Order of two Bloch levels at Z in a tetragonal lattice with space group P4/m

A particle in the infinite continuum has H = −∇² + V, with

V = −1.5 C₁ + 0.5 C₂
C₁ = cos x cos z + cos y cos z
C₂ = cos(2x + y) + cos(x − 2y)

The coordinates are the phases bᵢ·r of the cell's reciprocal basis, so ∇² = ∂x² + ∂y² + 1.5∂z², with energies in units of ħ²b₁²/2m. Reciprocal vectors G = (h, j, l) have integer entries, and |G|² = h² + j² + 1.5l².

At Bloch vector k = (0, 0, 1/2), sector A is odd under (x, y, z) → (−x, −y, −z) and (−y, x, −z). Sector B is even under (−x, −y, −z) and (y, −x, −z). Bound their lowest levels, E_A and E_B, and Δ = E_B − E_A.

Bounds are rounded outwards (lower ones down, upper ones up). Percentages and bounds on Δ come from the printed numbers.

Term by term, V ≥ v = −(1.5×2 + 0.5×2) = −4.

Sector A has symmetrized waves of kinetic energy 0.375, 1.375, 2.375, …, of which eleven are needed.

function | kinetic energy t | mean square
f₁ = sin(z/2) | 0.375 | 1/2
f₂ = cos x sin(z/2) + cos y sin(z/2) | 1.375 | 1/2
f₃ = cos x cos y sin(z/2) | 2.375 | 1/8
f₄ = sin(3z/2) | 3.375 | 1/2
f₅ = cos 2x sin(z/2) + cos 2y sin(z/2) | 4.375 | 1/2
f₆ = cos x sin(3z/2) + cos y sin(3z/2) | 4.375 | 1/2
f₇ = cos(2x + y) sin(z/2) + cos(x − 2y) sin(z/2) | 5.375 | 1/2
f₈ = cos x cos y sin(3z/2) | 5.375 | 1/8
f₉ = cos 2x sin(3z/2) + cos 2y sin(3z/2) | 7.375 | 1/2
f₁₀ = cos 2x cos 2y sin(z/2) | 8.375 | 1/8
f₁₁ = cos(3x + y) sin(z/2) + cos(x − 3y) sin(z/2) | 10.375 | 1/2

C₁f₁ = −(1/2) f₂ + (1/2) f₆
C₂f₁ = f₇
Vf₁ = 0.75 f₂ − 0.75 f₆ + 0.5 f₇
C₁f₂ = −(1/2) f₁ − f₃ + (1/2) f₄ − (1/4) f₅ + f₈ + (1/4) f₉
C₂f₂ = f₃ + (1/2) f₅ + f₁₀ + (1/2) f₁₁
Vf₂ = 0.75 f₁ + 2 f₃ − 0.75 f₄ + 0.625 f₅ − 1.5 f₈ − 0.375 f₉ + 0.5 f₁₀ + 0.25 f₁₁

So f₁ has energy θ = 0.375, and squared couplings (after normalization) w₂ = 0.75² = 0.5625, w₆ = 0.75² = 0.5625 and w₇ = 0.5² = 0.25. Orthogonal to f₁ and f₂, H ≥ t + v ≥ 2.375 − 4 = −1.625. So E = −2.05 is a lower bound if the Schur complement of H − E on f₁ and f₂ is nonnegative. Each other function lowers that by at most the product of its couplings over t + v − E, which leaves 1/2 × [[a, b], [b, c]], with
a = 2.425 − 0.5625/2.425 − 0.25/3.425 ≥ 2.12
c = 3.425 − 1/0.425 − 0.5625/1.425 − 0.390625/2.425 − 0.5625/3.425 − 0.140625/5.425 − 0.0625/6.425 − 0.0625/8.425 ≥ 0.308
b = 0.75
As a > 0 and ac ≥ b², E_A ≥ −2.05. From above, f₁ + u f₂ has energy (0.375 + 1.5 u + 1.375 u²)/(1 + u²), and u = −0.54 gives E_A ≤ −0.02.

Sector B starts at t = 0.375, 1.375, 2.375, …, of which eleven are needed.

function | t | mean square
g₁ = cos(z/2) | 0.375 | 1/2
g₂ = cos x cos(z/2) + cos y cos(z/2) | 1.375 | 1/2
g₃ = cos x cos y cos(z/2) | 2.375 | 1/8
g₄ = cos(3z/2) | 3.375 | 1/2
g₅ = cos 2x cos(z/2) + cos 2y cos(z/2) | 4.375 | 1/2
g₆ = cos x cos(3z/2) + cos y cos(3z/2) | 4.375 | 1/2
g₇ = cos(2x + y) cos(z/2) + cos(x − 2y) cos(z/2) | 5.375 | 1/2
g₈ = cos x cos y cos(3z/2) | 5.375 | 1/8
g₉ = cos 2x cos(3z/2) + cos 2y cos(3z/2) | 7.375 | 1/2
g₁₀ = cos 2x cos 2y cos(z/2) | 8.375 | 1/8
g₁₁ = cos(3x + y) cos(z/2) + cos(x − 3y) cos(z/2) | 10.375 | 1/2

C₁g₁ = (1/2) g₂ + (1/2) g₆
C₂g₁ = g₇
Vg₁ = −0.75 g₂ − 0.75 g₆ + 0.5 g₇
C₁g₂ = (1/2) g₁ + g₃ + (1/2) g₄ + (1/4) g₅ + g₈ + (1/4) g₉
C₂g₂ = g₃ + (1/2) g₅ + g₁₀ + (1/2) g₁₁
Vg₂ = −0.75 g₁ − g₃ − 0.75 g₄ − 0.125 g₅ − 1.5 g₈ − 0.375 g₉ + 0.5 g₁₀ + 0.25 g₁₁

Here θ = 0.375, and w₂ = 0.75² = 0.5625, w₆ = 0.75² = 0.5625 and w₇ = 0.5² = 0.25. Keeping g₁ and g₂, with E = −1.75 below 2.375 − 4:
a = 2.125 − 0.5625/2.125 − 0.25/3.125 ≥ 1.78
c = 3.125 − 0.25/0.125 − 0.5625/1.125 − 0.015625/2.125 − 0.5625/3.125 − 0.140625/5.125 − 0.0625/6.125 − 0.0625/8.125 ≥ 0.392
b = −0.75
As a > 0 and ac ≥ b², E_B ≥ −1.75. From above, g₁ + u g₂ has energy (0.375 − 1.5 u + 1.375 u²)/(1 + u²), and u = 0.54 gives E_B ≤ −0.02.

So far −1.73 ≤ Δ ≤ 2.03, which leaves the order open. Now let P project on a sector's n functions of least kinetic energy, listed above or not. Ritz's upper bound ignores the rest. Schur's lower bound keeps the couplings to them, but lowers V to −4 among them. Aronszajn's lowers W = V + 4 ≥ 0 to WP(PWP)⁻¹PW, and also bounds the second level, which Temple's inequality needs.

sector | n | Ritz (upper) | Schur | Aronszajn | Temple | (upper − best lower)/splitting | time
A | 1 | 0.38 | −2.82 | −2.67 | no bound | 1385% | 4 ms
A | 3 | −0.13 | −1.21 | −1.00 | no bound | 395% | 4 ms
A | 9 | −0.441 | −0.510 | −0.501 | −0.685 | 27% | 5 ms
A | 20 | −0.4797 | −0.4843 | −0.4840 | −0.5123 | 2.0% | 6 ms
A | 46 | −0.483164 | −0.483206 | −0.483204 | −0.483751 | 0.018% | 10 ms
A | 104 | −0.48319992 | −0.48319997 | −0.48319997 | −0.48320111 | 2.3×10⁻⁵% | 26 ms
B | 1 | 0.38 | −2.82 | −2.67 | no bound | 1385% | 4 ms
B | 3 | −0.05 | −1.06 | −0.90 | no bound | 386% | 4 ms
B | 9 | −0.250 | −0.273 | −0.272 | −0.334 | 10% | 5 ms
B | 20 | −0.2621 | −0.2634 | −0.2634 | −0.2706 | 0.59% | 6 ms
B | 46 | −0.2630315 | −0.2630413 | −0.2630412 | −0.2631633 | 0.0044% | 10 ms
B | 104 | −0.26303966 | −0.26303968 | −0.26303968 | −0.26303983 | 9.1×10⁻⁶% | 26 ms

Hence 0.22016024 ≤ Δ ≤ 0.22016031, and A is lower. Among all the levels at this k (uncertified), E_A is band 1 and E_B is band 2.

First-order perturbation theory gives Δ = 0, missing the splitting. Second order gives 0.375 − 0.5625/1 − 0.5625/4 − 0.25/5 ≈ −0.378 for A, which is provably too high, by about 48% of |Δ|. For B it gives 0.375 − 0.5625/1 − 0.5625/4 − 0.25/5 ≈ −0.378, which is provably too low, by about 52% of |Δ|.

Against E_A ≈ −0.4832, at n = 9 the Ritz value, −0.4416, is 0.0416 too high and the Schur bound, −0.5094, is 0.0262 too low. The omitted part of the state has mean kinetic energy 8.8 and mean potential −1.2 (uncertified), where the bound assumes −4. Giving every omitted function the least of their kinetic energies, 7.375, makes the Schur bound −0.5340, which multiplies its error by 1.9.